A particle in a polyiamond of 27 triangles

·· ·· ·· ▲A ▼B ▲C ▼D ▲E ▼F
▲G ▼H ▲I ▼J ▲K ▼L ▲M ▼N ··
▼O ▲P ▼Q ▲R ▼S ▲T ▼U ·· ··
▲V ▼W ▲X ▼Y ▲Z ▼a ·· ·· ··

These equilateral triangles of side 1 are joined along their common edges. Bound the lowest eigenvalue λ₁ of the continuum −∇² with hard walls. How much must be known about the higher levels?

Bounds are rounded outwards (lower ones down, upper ones up), and the tabulated levels μ are rounded down and Ritz values up. Gaps come from the printed bounds.

The area is 27√3/4, so Faber–Krahn gives λ₁ ≥ 1.554. Along the three lattice directions, chord lengths ℓ are at most (4, 4, 3) in I, J, K, L, M, P, Q, R, S, T and U; (4, 3, 3) in A, B, C, W, X, Y, Z and a; (4, 4, 2) in N. Each chord costs at least π²/ℓ², |∇ψ|² is 2/3 of the three squared derivatives' sum, and no triangle, listed or not, has a smaller Σ1/ℓ² than the first, so λ₁ ≥ (2π²/3)(1/16 + 1/16 + 1/9) ≥ 1.553.

Crouzeix–Raviart functions are linear on each triangle and match only at edge midpoints. Their lowest level μ obeys μu = 16u − 4s, where s sums u over the other edges of an edge's two triangles. By Collatz–Wielandt, the largest s/u for any positive u on the 33 inner edges bounds μ from below:

edge | u | s | s/u ≤
AB | 23 | 50 + 31 = 81 | 3.522
AJ | 50 | 23 + 72 + 83 = 178 | 3.560
BC | 31 | 23 + 29 + 56 = 108 | 3.484
CD | 29 | 31 + 56 + 16 = 103 | 3.552
CL | 56 | 31 + 29 + 81 + 58 = 199 | 3.554
DE | 16 | 29 + 9 + 16 = 54 | 3.375
EF | 9 | 16 + 16 = 32 | 3.556
EN | 16 | 16 + 9 + 32 = 57 | 3.563
GH | 18 | 15 + 47 = 62 | 3.445
GO | 15 | 18 + 35 = 53 | 3.534
HI | 47 | 18 + 72 + 76 = 166 | 3.532
IJ | 72 | 50 + 47 + 76 + 83 = 256 | 3.556
IQ | 76 | 47 + 72 + 67 + 85 = 271 | 3.566
JK | 83 | 50 + 72 + 81 + 92 = 295 | 3.555
KL | 81 | 56 + 83 + 92 + 58 = 289 | 3.568
KS | 92 | 83 + 81 + 90 + 74 = 328 | 3.566
LM | 58 | 56 + 81 + 32 + 37 = 206 | 3.552
MN | 32 | 16 + 58 + 37 = 111 | 3.469
MU | 37 | 58 + 32 + 42 = 132 | 3.568
OP | 35 | 15 + 67 + 42 = 124 | 3.543
PQ | 67 | 76 + 35 + 42 + 85 = 238 | 3.553
PW | 42 | 35 + 67 + 20 + 28 = 150 | 3.572
QR | 85 | 76 + 67 + 90 + 70 = 303 | 3.565
RS | 90 | 92 + 85 + 70 + 74 = 321 | 3.567
RY | 70 | 85 + 90 + 38 + 37 = 250 | 3.572
ST | 74 | 92 + 90 + 42 + 39 = 263 | 3.555
TU | 42 | 37 + 74 + 39 = 150 | 3.572
Ta | 39 | 74 + 42 + 22 = 138 | 3.539
VW | 20 | 42 + 28 = 70 | 3.500
WX | 28 | 42 + 20 + 38 = 100 | 3.572
XY | 38 | 70 + 28 + 37 = 135 | 3.553
YZ | 37 | 70 + 38 + 22 = 130 | 3.514
Za | 22 | 39 + 37 = 76 | 3.455

So μ ≥ 16 − 4×25/7 = 12/7, from PW, RY, TU and WX. Liu's bound 1/λ₁ ≤ 1/μ + (0.1893h)² allows for what such functions miss on triangles of side h. With h = 1 it gives λ₁ ≥ 1.615. From above, take a continuous piecewise linear ψ with these values on the lattice with h = 1/2, where dots lie on the wall:

                 ·   ·   ·   ·   ·   ·   ·
               ·   5   6   5   3   1   ·
     ·   ·   ·   8  11  10   7   3   ·
   ·   3   7  11  15  15  11   5   ·
 ·   3   8  13  17  17  14   7   ·
   ·   6  11  15  17  14   8   ·
     ·   7  11  13  12   7   ·
   ·   2   5   7   7   5   ·
 ·   ·   ·   ·   ·   ·   ·

With Σψ² = 3894 and Σψψ′ = 10305 over neighbouring pairs, λ₁ ≤ 32(11682 − 10305)/(11682 + 10305) ≤ 2.005. On finer meshes, the same two methods give:

h | edges | μ | lower | upper | gap/upper | time
1/2 | 147 | 1.8658 | 1.835 | 1.995 | 8.0% | 10 ms
1/4 | 618 | 1.8958 | 1.887 | 1.935 | 2.5% | 30 ms
1/8 | 2532 | 1.9054 | 1.903 | 1.918 | 0.78% | 60 ms
1/16 | 10248 | 1.90858 | 1.9080 | 1.9123 | 0.22% | 0.8 s (also bounding λ₂ to λ₅)

The finest mesh also proves λ₂ ≥ ρ = 3.73. For a normalized trial state u of energy Λ < ρ and a field σ with div σ = −Λu, let η² = ∫|σ − ∇u|². Lehmann–Goerisch gives 1/λ₁ ≤ 1/Λ + ρη²/(Λ²(ρ − Λ)).

degree | triangles | η² | lower | upper Λ | gap/upper | time
2 | 108 | 0.0055 | 1.903 | 1.915 | 0.63% | 20 ms
4 | 108 | 0.00092 | 1.9088 | 1.91072 | 0.10% | 30 ms
2 | 156, graded | 0.00115 | 1.9088 | 1.91121 | 0.13% | 20 ms
4 | 204, graded | 5.1×10⁻⁶ | 1.910107 | 1.9101181 | 0.00058% | 50 ms

Keep degree 4 without grading, whose lowest Ritz values are 1.9108, 3.737, 5.545 and 6.552. With n states, ρ must bound level n + 1 and exceed the n-th of these.

n | source of ρ | ρ | λ₁ ≥ | gap/1.9108
1 | two equal discs (Krahn–Szegő) | 3.10 | 1.9083 | 0.13%
1 | h = 1/2 | 3.52 | 1.9086 | 0.12%
1 | h = 1/4 | 3.67 | 1.9087 | 0.11%
1 | h = 1/16 | 3.73 | 1.9088 | 0.10%
2 | h = 1/16 | 5.53 | 1.9093 | 0.079%
4 | h = 1/16 | 8.21 | 1.9095 | 0.068%